BHe⁶⁺ at a bond length of 3, 4fσ state: a lower bound for an excited state, by cutting at its nodes

An electron moves around two fixed nuclei on the z axis: A, of charge 5, at z = −1.5, and B, of charge 2, at z = 1.5. The boron nucleus is A, not B. The electron's distances are a from A and b from B. In atomic units, without the constant Coulomb energy between A and B,
  H = −∇²/2 + V, with V = −5/a − 2/b.
Use the prolate spheroidal coordinates λ = (a + b)/3 and μ = (a − b)/3, and let p = λ² − μ², so that λ ≥ 1, −1 ≤ μ ≤ 1 and V = 2μ/p − 14λ/(3p). The eigenfunctions with angular momentum 0 about the axis can be taken to be a function of λ times a function of μ. E is the energy of the one with no nodes in λ and three nodes in μ, named here by its united-atom limit. Numerically, E ≈ −2.15180 (computed). The task is to prove E ≥ −2.16 without a basis set.

On functions of λ and μ, 4.5p(H + 2.16) acts as the sum of
  L = −(λ² − 1)∂²/∂λ² − 2λ∂/∂λ + 9.72λ² − 21λ and
  M = −(1 − μ²)∂²/∂μ² + 2μ∂/∂μ + 9μ − 9.72μ².
Let F be L's eigenvalue with no nodes, and G be M's with three nodes. If −2.16 is replaced by a higher energy, F + G falls, because p > 0, and it vanishes at E. So the claim is that F + G ≥ 0. Numerically F ≈ −7.9740 and G ≈ 8.0178, so the two lower bounds can afford to lose 0.0438 between them.

To bound an eigenvalue with n nodes, cut the range at any n points. Vanishing there is n conditions, so by the min–max principle the eigenvalue is at least the lowest of the pieces' own lowest eigenvalues, for functions that vanish at the cuts. Nothing is lost if the cuts are at the true nodes. By Barta's inequality, a piece's lowest eigenvalue is at least the infimum of w = Lφ/φ, or Mφ/φ, for any smooth φ that is positive inside it. Take φ to be exp(−S) times a factor that vanishes at the cuts, with separate coefficients in S on each piece. Each round works on one variable, and first tries moving its cuts, if any are free to move. If there are none, or that wins back too little of the loss, it adds a term instead. The terms to try are drawn at random from a short list, with some constants sized from the computed mean of λ. They are judged by the total over the pieces, since moving the cuts can share out a gain. Optimized values are only computed. The losses come from the printed numbers, as does the final percentage, which is rounded up.

λ needs no cut.
On λ ≥ 1, with φ = exp(−αλ),
  w = −α²(λ² − 1) + (2α − 21)λ + 9.72λ².
The best choice is α ≈ 1.76, for which inf w ≈ −8.44.

First cut μ at the nodes of the united atom's spherical harmonic, μ = −0.77, 0 and 0.77.
On −1 ≤ μ ≤ −0.77, with φ = (−0.77 − μ) exp(−αμ),
  w = −α²(1 − μ²) + (9 − 2α)μ − 9.72μ² − 2α(1 − μ²)/(−0.77 − μ) − 2μ/(−0.77 − μ).
The best choice is α ≈ 1.89, for which inf w ≈ −6.2.
On −0.77 ≤ μ ≤ 0, with φ = −μ(0.77 + μ) exp(−αμ),
  w = −α²(1 − μ²) + (9 − 2α)μ − 9.72μ² + (−2 + 1.54μ + 6μ²)/(μ(0.77 + μ)) − 2α(1 − μ²)(−0.77 − 2μ)/(μ(0.77 + μ)).
The best choice is α ≈ 1.29, for which inf w ≈ 5.8.
On 0 ≤ μ ≤ 0.77, with φ = μ(0.77 − μ) exp(−αμ),
  w = −α²(1 − μ²) + (9 − 2α)μ − 9.72μ² − (−2 − 1.54μ + 6μ²)/(μ(0.77 − μ)) + 2α(1 − μ²)(0.77 − 2μ)/(μ(0.77 − μ)).
The best choice is α ≈ −0.737, for which inf w ≈ 13.6.
On 0.77 ≤ μ ≤ 1, with φ = (μ − 0.77) exp(−αμ),
  w = −α²(1 − μ²) + (9 − 2α)μ − 9.72μ² + 2α(1 − μ²)/(μ − 0.77) + 2μ/(μ − 0.77).
The best choice is α ≈ −1.76, for which inf w ≈ 11.5.

Round 1. The bounds lose 0.47 on F and 14 on G, so work on G. The lowest piece is −1 ≤ μ ≤ −0.77. A piece's level rises as it shrinks, so adjust the cuts numerically, towards equal bounds. This stalls partway. Rounded, the new cuts are at μ = −0.8769, −0.3001 and 0.7025, and inf w on the pieces is 4.6, 5.5, 7.5 and 8.8.

Round 2. The bounds lose 0.47 on F and 3.4 on G, so work on G. An attempt to move the cuts stalls far from equal bounds. The piece whose bound is furthest below its own computed level is −0.3001 ≤ μ ≤ 0.7025, where the best S is about −0.39μ, for which w is 8.6, 7.8, 9.1, 9.9 and 10.1 at μ = −0.2, 0, 0.2, 0.4 and 0.6. Try another term in S:
  term | inf w on each piece
  μ² | 4.7, 6.4, 8.6, 8.8
  1/(2 − μ) | 4.7, 6.4, 8.8, 8.8
  ln(2 − μ) | 4.7, 6.4, 8.7, 8.8
  μ⁶ | 4.7, 6.2, 8.7, 8.8
  μ³ | 4.7, 6.4, 8.9, 8.8
Keep μ³, which has the highest total, so that S = αμ + βμ³.

Round 3. The bounds lose 0.47 on F and 3.3 on G, so work on G. The lowest piece is −1 ≤ μ ≤ −0.8769. A piece's level rises as it shrinks, so adjust the cuts numerically, towards equal bounds. Rounded, the new cuts are at μ = −0.8923, −0.3779 and 0.6727, and inf w on the pieces is 7.957, 7.945, 7.951 and 7.950.

Round 4. The bounds lose 0.47 on F and 0.073 on G, so work on F. The best S is about 1.77λ, for which w is −7.74, −8.33, −7.94, 2.27 and 62.20 at λ = 1, 1.2, 1.6, 2.6 and 4.6. Try another term in S:
  term | inf w
  ln(1 + λ) | −8.049
  ln(λ) | −8.014
  λ³ | not tried, as it would send w to −∞ for large λ
  ln(2 + λ) | −8.158
  λ² | not tried, as it would send w to −∞ for large λ
Keep ln(λ), so that S = αλ + β ln(λ).

Round 5. The bounds lose 0.040 on F and 0.073 on G, so work on G. An attempt to move the cuts gains little. The piece whose bound is furthest below its own computed level is −0.3779 ≤ μ ≤ 0.6727, where the best S is about 0.0371μ − 0.266μ³, for which w is 13.026, 8.059, 7.962, 7.951 and 8.351 at μ = −0.3, −0.1, 0.1, 0.4 and 0.6. Try another term in S:
  term | inf w on each piece
  ln(2 + μ) | 7.970, 7.947, 7.993, 7.957
  ln(2 − μ) | 7.971, 7.952, 7.995, 7.956
  μ⁴ | 7.971, 7.951, 7.953, 7.956
  1/(2 − μ) | 7.971, 7.952, 8.002, 7.956
  ln(1 + μ²) | 7.971, 7.952, 7.980, 7.958
Keep 1/(2 − μ), which has the highest total, so that S = αμ + βμ³ + γ/(2 − μ).

Round 6. The bounds lose 0.040 on F and 0.066 on G, so work on G. The lowest piece is −0.8923 ≤ μ ≤ −0.3779. A piece's level rises as it shrinks, so adjust the cuts numerically, towards equal bounds. Rounded, the new cuts are at μ = −0.89233, −0.37849 and 0.67355, and inf w on the pieces is 7.978, 7.977, 7.977 and 7.977.

Round 7. The bounds lose 0.040 on F and 0.041 on G, so work on G. An attempt to move the cuts gains little. The piece whose bound is furthest below its own computed level is −0.37849 ≤ μ ≤ 0.67355, where the best S is about −0.18783μ − 0.43μ³ + 0.73/(2 − μ), for which w is 10.366, 7.977, 8.043, 7.981 and 8.736 at μ = −0.3, −0.1, 0.1, 0.4 and 0.6. Try another term in S:
  term | inf w on each piece
  ln(1 + μ²) | 7.979, 7.979, 8.026, 7.979
  ln(2 + μ) | 7.979, 7.979, 8.006, 7.979
  1/(2 + μ) | 7.979, 7.979, 7.999, 7.979
  μ⁶ | 7.979, 7.979, 7.994, 7.979
Keep ln(1 + μ²), which has the highest total, so that S = αμ + βμ³ + γ/(2 − μ) + δ ln(1 + μ²).

Round 8. The bounds lose 0.040 on F and 0.039 on G, so work on F. The best S is about 2.6831λ − 1.05 ln(λ), for which w is −8.014, −7.981, −8.000, −6.069 and 11.171 at λ = 1, 1.2, 1.6, 2.6 and 4.6. Try another term in S:
  term | inf w
  1/(2 + λ) | −7.9744
  λ² | not tried, as it would send w to −∞ for large λ
  1/(1 + λ) | −7.9803
  1/λ | −7.9767
Keep 1/(2 + λ), so that S = αλ + β ln(λ) + γ/(2 + λ).

Round 9. The bounds lose 0.0004 on F and 0.039 on G, so work on G. The lowest piece is −1 ≤ μ ≤ −0.89233. A piece's level rises as it shrinks, so adjust the cuts numerically, towards equal bounds. Rounded, the new cuts are at μ = −0.89242, −0.37915 and 0.67436, and inf w on the pieces is 8.0005, 7.9995, 8.0000 and 8.0000.

The bounds are now about −7.9744 and 7.9995, whose sum is safely positive. So it is enough to prove F ≥ −7.99 and G ≥ 7.99. On each piece, try subsets of the terms, and keep the fewest that leave room for rounding. Round their coefficients one at a time, optimizing the rest again. With these rounded coefficients, each piece's inequality is one for a polynomial on an interval, and is proved by Bernstein subdivision:
  λ ≥ 1: φ = exp(−S) with S = 2.9λ − 0.25 ln(λ) + 9/(2 + λ) gives w ≥ −7.99
  −1 ≤ μ ≤ −0.89242: φ = (−0.89242 − μ) exp(−S) with S = 15.264μ − 0.4μ³ + 10 ln(1 + μ²) gives w ≥ 7.99
  −0.89242 ≤ μ ≤ −0.37915: φ = (0.89242 + μ)(−0.37915 − μ) exp(−S) with S = 3.058μ − 2.7/(2 − μ) + 0.3 ln(1 + μ²) gives w ≥ 7.99
  −0.37915 ≤ μ ≤ 0.67436: φ = (0.67436 − μ)(0.37915 + μ) exp(−S) with S = −0.637μ − 0.651μ³ + 2.5/(2 − μ) − 0.2 ln(1 + μ²) gives w ≥ 7.99
  0.67436 ≤ μ ≤ 1: φ = (μ − 0.67436) exp(−S) with S = −1.107μ − 0.18/(2 − μ) gives w ≥ 7.99
Hence F + G ≥ 0, and E ≥ −2.16, which is within 0.39% of the computed E.